Quenched free energy of a disordered copolymer at an interface

A directed polymer runs through four layers, and at each step stays, with weight x, or moves to an adjacent one. The new monomer gains the weight u in the first two layers or v in the last two. Steps are independently of type A with v = 2 or B with v = 6, equally likely, and x = 3 and u = 1 throughout. Bound γ = lim ⟨ln Z⟩/N = −βf per step.

Bounds are rounded outwards (lower ones down, upper ones up), as are the least and greatest ratios below. Gaps come from the printed numbers.

The state is the layer. From the old state (row) to the new (column), the transfer matrices are A = [3 1 0 0; 1 3 2 0; 0 1 6 2; 0 0 2 6] and B = [3 1 0 0; 1 3 6 0; 0 1 18 6; 0 0 6 18].

By Jensen, averaging Z itself bounds γ from above: (1/2)A + (1/2)B = [3 1 0 0; 1 3 4 0; 0 1 12 4; 0 0 4 12] has the characteristic polynomial λ⁴ − 30λ³ + 276λ² − 900λ + 880 and top eigenvalue 16.1558, so γ ≤ 2.7823. Multiplying each type's matrix by some c > 0 only adds ⟨ln c⟩ to γ, but can improve this annealed bound (Morita). Annealing shifts the types' frequencies to 0.253 and 0.747, and c = (3, 1) counters that. It gives [6 2 0 0; 2 6 6 0; 0 2 18 6; 0 0 6 18], with eigenvalue 24.3402, and subtracting (1/2) ln 3 leaves γ ≤ 2.6429. Such weights on runs of 2, 3 and 4 steps give 2.6427776, 2.6427775 and 2.6427775. From below, ln Z is convex in the entries' logarithms, so each entry may be replaced by its geometric mean: [3 1 0 0; 1 3 3.46410 0; 0 1 10.3923 3.46410; 0 0 3.46410 10.3923] has eigenvalue 14.0185, and γ ≥ 2.6403.

End the product of matrices with the column e = (1, 1, 4, 3), which doesn't change γ. A step M after the k steps W multiplies Z by a weighted mean of the ratios of WMe's components to We's, whatever came earlier. So the mean logarithms of the least and greatest ratio bound γ.
k = 0: Ae = (4, 12, 31, 26): 4 to 12; Be = (4, 28, 91, 78): 4 to 28. So ln 4 ≤ γ ≤ (1/2) ln 12 + (1/2) ln 28, or 1.386 ≤ γ ≤ 2.909.
k = 1: AAe = (24, 102, 250, 218): 6 to 17/2; ABe = (40, 270, 730, 650): 10 to 25; BAe = (24, 226, 726, 654): 6 to 109/13; BBe = (40, 634, 2134, 1950): 10 to 25. So (1/2) ln 6 + (1/2) ln 10 ≤ γ ≤ (1/4) ln(17/2) + (1/2) ln 25 + (1/4) ln(109/13), or 2.047 ≤ γ ≤ 2.677.
k = 2: AAAe = (174, 830, 2038, 1808): 29/4 to 904/109; AABe = (390, 2310, 5950, 5360): 65/4 to 24.588; ABAe = (298, 2154, 5890, 5376): 149/20 to 8.271; ABBe = (754, 6210, 17338, 15968): 377/20 to 24.567; BAAe = (174, 1830, 5910, 5424): 29/4 to 904/109; BABe = (390, 5230, 17310, 16080): 65/4 to 24.588; BBAe = (298, 5058, 17218, 16128): 149/20 to 8.271; BBBe = (754, 14746, 50746, 47904): 377/20 to 24.567. The unrounded ratios give 2.428 ≤ γ ≤ 2.658.
k = 3: AAAAe = (1352, 6740, 16674, 14924): 676/87 to 8.255; AAABe = (3480, 19220, 48730, 44060): 20 to 24.370; AABAe = (3048, 18540, 48246, 44036): 508/65 to 8.216; AABBe = (8472, 54060, 142174, 130484): 1412/65 to 24.345; ABAAe = (2352, 17484, 48138, 44364): 7.892 to 8.253; ABABe = (6400, 50700, 141250, 131100): 21.476 to 24.387; ABBAe = (5952, 49908, 140622, 131204): 7.893 to 8.217; ABBBe = (17008, 146484, 415030, 388916): 22.557 to 24.356; BAAAe = (1352, 14892, 48362, 44772): 676/87 to 8.255; BAABe = (3480, 43020, 141570, 132180): 20 to 24.370; BABAe = (3048, 42100, 140430, 132108): 508/65 to 8.216; BABBe = (8472, 123412, 414102, 391452): 1412/65 to 24.345; BBAAe = (2352, 41124, 140754, 133092): 7.892 to 8.253; BBABe = (6400, 119940, 413290, 393300): 21.476 to 24.387; BBBAe = (5952, 118780, 411750, 393612): 7.893 to 8.217; BBBBe = (17008, 349468, 1215598, 1166748): 22.557 to 24.356. The unrounded ratios give 2.561 ≤ γ ≤ 2.651.

Gaps are relative to the plain annealed bound's excess over the last row's midpoint, 0.140.
k | sequences | γ ≥ | γ ≤ | gap | time
3 | 16 | 2.561 | 2.651 | 64% | <0.01 s
4 | 32 | 2.608 | 2.647 | 28% | <0.01 s
5 | 64 | 2.626 | 2.645 | 14% | <0.01 s
6 | 128 | 2.6350 | 2.6440 | 6.4% | <0.01 s
7 | 256 | 2.6388 | 2.6434 | 3.3% | <0.01 s
8 | 512 | 2.6407 | 2.6432 | 1.8% | <0.01 s
10 | 2,048 | 2.64223 | 2.64287 | 0.46% | 0.01 s
12 | 8,192 | 2.64262 | 2.64281 | 0.14% | 0.06 s
14 | 32,768 | 2.642735 | 2.642785 | 0.036% | 0.2 s
16 | 131,072 | 2.642765 | 2.642780 | 0.011% | 0.9 s
18 | 524,288 | 2.6427741 | 2.6427780 | 0.0028% | 4 s

The periodic chain AB = [10 6 6 0; 6 12 54 12; 1 9 126 72; 0 2 72 120] grows at 2.6419 per step, below γ. Long pure stretches, with eigenvalues 8.2092 and 24.1439, give 2.6446, above γ.